Magnetization steps of spins 1/2 on a polyhedron of 18 triangles, 3 quadrilaterals and 1 hexagon

All 16 sites have spin s = 1/2. H = Σ J Sᵢ·Sⱼ over 36 bonds:
J = 1 on the path 1–2–…–16, 1–6, 1–7, 2–7, 2–16, 3–16, 4–10, 4–16, 5–10, 6–10, 7–9, 7–15, 8–13, 8–15, 9–11, 9–13, 10–12, 11–13, 12–14, 12–16, 13–15, 14–16
Bound the lowest energy E(S) of each total spin. With M the total Sᶻ, which M are provably the ground state's in H − hM?

Bounds on E(S) are rounded outwards (lower ones down, upper ones up), and the largest ε is rounded up. Gaps, steps and percentages come from the printed numbers.

The polarized state has E(8) = 36×0.25 = 9. A magnon Σ uᵢS⁻ᵢ lowers this by ε if εuᵢ = Σⱼ J sⱼ(uᵢ − uⱼ). Here Σⱼ J sⱼ is 1.5 on {1,3,5}, 2 on {2,4,6,8,11,14}, 3 on {7,10,13,16} and 2.5 on {9,12,15}, which leads to ε(ε⁵ − 11ε⁴ + (185/4)ε³ − (369/4)ε² + (1383/16)ε − 481/16)²(ε⁵ − 14ε⁴ + (299/4)ε³ − (747/4)ε² + (3357/16)ε − 76) = 0. The largest ε is just under 4.2859. Magnons are bosons whose hard cores and SᶻSᶻ repulsion (J > 0) only raise the energy, so E(8 − k) ≥ 9 − 4.2859k, and ε is the saturation field.

For S = 4, split H − 2.4M into solvable pieces, whose minima add up to a lower bound. S(A) sums the spins on the sites A, and a ⊗ b → c gives the sizes of two spins and of their sum. M′ is a piece's own M:
  0.6 S₁·S₂ − 0.6M′ is least at 1/2 ⊗ 1/2 → 0: 0.6×(−0.75) − 0.6×0 = −0.45; likewise S₁·S₆, S₂·S₃, S₃·S₄, S₄·S₅ and S₅·S₆
  0.2 S₈·S₉ − 0.2M′ is least at 1/2 ⊗ 1/2 → 0: 0.2×(−0.75) − 0.2×0 = −0.15; likewise S₈·S₁₅, S₉·S₁₁, S₁₁·S₁₂, S₁₂·S₁₄ and S₁₄·S₁₅
  0.2 S₇·S(2,6,9,15) is least at 1/2 ⊗ 2 → 3/2: 0.2×(−1.5) = −0.3; likewise S₁₀·S(4,6,9,12) and S₁₆·S(2,4,12,15)
  0.2 S₇·S(1,2,6,9,15) is least at 1/2 ⊗ 5/2 → 2: 0.2×(−1.75) = −0.35; likewise S₁₀·S(4,5,6,9,12) and S₁₆·S(2,3,4,12,15)
  0.2 S₇·S(2,6,8,9,15) is least at 1/2 ⊗ 5/2 → 2: 0.2×(−1.75) = −0.35; likewise S₁₀·S(4,6,9,11,12) and S₁₆·S(2,4,12,14,15)
  0.2 S₁₃·S(8,9,11,12,14,15) is least at 1/2 ⊗ 3 → 5/2: 0.2×(−2) = −0.4
  0.2 S(1,2,7)² − 0.6M′ is least at spin 1/2: 0.2×0.75 − 0.6×(1/2) = −0.15; likewise S(1,6,7)², S(2,3,16)², S(3,4,16)², S(4,5,10)² and S(5,6,10)²
  0.2 S(7,8,9)² − 0.6M′ is least at spin 1/2: 0.2×0.75 − 0.6×(1/2) = −0.15; likewise S(7,8,15)², S(9,10,11)², S(10,11,12)², S(12,14,16)² and S(14,15,16)²
  0.2 S(8,9,13)² − 0.4M′ is least at spin 1/2: 0.2×0.75 − 0.4×(1/2) = −0.05; likewise S(8,13,15)², S(9,11,13)², S(11,12,13)², S(12,13,14)² and S(13,14,15)²
Bonds in several pieces get their full J: 0.6 + 0.4 = 1 on 1–2; 2×0.4 + 0.2 = 1 on 1–7, 7–8, 8–9, 8–13, 9–13; 0.4 + 3×0.2 = 1 on 2–7, 7–9 (and bonds equivalent by symmetry). The pieces' fields total 4×0.6 = 2.4 on 1…7, 10, 16; 2×0.6 + 2×0.4 + 2×0.2 = 2.4 on 8, 9, 11, 12, 14, 15; 6×0.4 = 2.4 on 13. Subtract the squares' s(s+1) terms, 8.1. The sum is −6×0.45 − 6×0.15 − 3×0.3 − 3×0.35 − 3×0.35 − 0.4 − 6×0.15 − 6×0.15 − 6×0.05 − 8.1 = −17.2, so at M = S, E(S) ≥ −17.2 + 2.4S.

A moment bound minimizes ⟨H⟩ requiring only ⟨O†O⟩ ≥ 0 for spin polynomials O of a given degree, and that S² acts as S(S+1) in the moments used. From degree 2 it also uses two facts about a sector's lowest state: ⟨[H, Sᵢ·Sⱼ×Sₖ]⟩ = 0, and ⟨[O, [H, O]]⟩ ≥ 0 for O = Σ c Sᵢ·Sⱼ. At S = 4 the sizes are 30 (<0.1 s) and 1015 (2 s) moments. Certified bounds on E(S), with the pieces retuned for each S:
S | multiplets | magnons ≥ | pieces ≥ | degree 1 ≥ | degree 2 ≥ | trial ≤
7 | 15 | 4.714 | 4.539 | −7.210 | 4.714 | 4.715
6 | 104 | 0.428 | 0.086 | −10.029 | 0.853 | 0.915
5 | 440 | −3.858 | −4.286 | −11.874 | −2.424 | −2.316
4 | 1260 | −8.144 | −7.591 | −13.298 | −5.049 | −4.991
3 | 2548 | −12.430 | −9.750 | −14.352 | −6.567 | −6.328
2 | 3640 | −16.716 | −10.500 | −14.999 | −7.698 | −7.404
1 | 3432 | −21.002 | −10.500 | −15.164 | −8.316 | −8.088
0 | 1430 | −25.288 | −10.500 | −15.122 | −8.377 | −8.082

Relative to the spectrum's width, about 9 + 8.088 = 17.088, the worst gaps to the trial energies are 101% for magnons (at S = 0), 20% for pieces (at S = 3), 70% for degree 1 (at S = 7) and 1.7% for degree 2 (at S = 0).

M = S is lowest wherever its trial energy − hS is below the lower bound − hS′ of every other spin S′. That proves these steps below saturation:
  M = 1 between h = −8.088 + 8.377 = 0.289 and −7.698 + 8.088 = 0.39
  M = 4 between h = −4.991 + 6.567 = 1.576 and −2.424 + 4.991 = 2.567
  M = 5 between h = −2.316 + 5.049 = 2.733 and 0.853 + 2.316 = 3.169
  M = 6 between h = 0.915 + 2.424 = 3.339 and 4.714 − 0.915 = 3.799
  M = 7 between h = 4.715 − 0.853 = 3.862 and 9 − 4.715 = 4.285
The widest of these, at 1/2 of the full M, spans 23% of the saturation field. The table leaves M = 0, 2 and 3 undecided.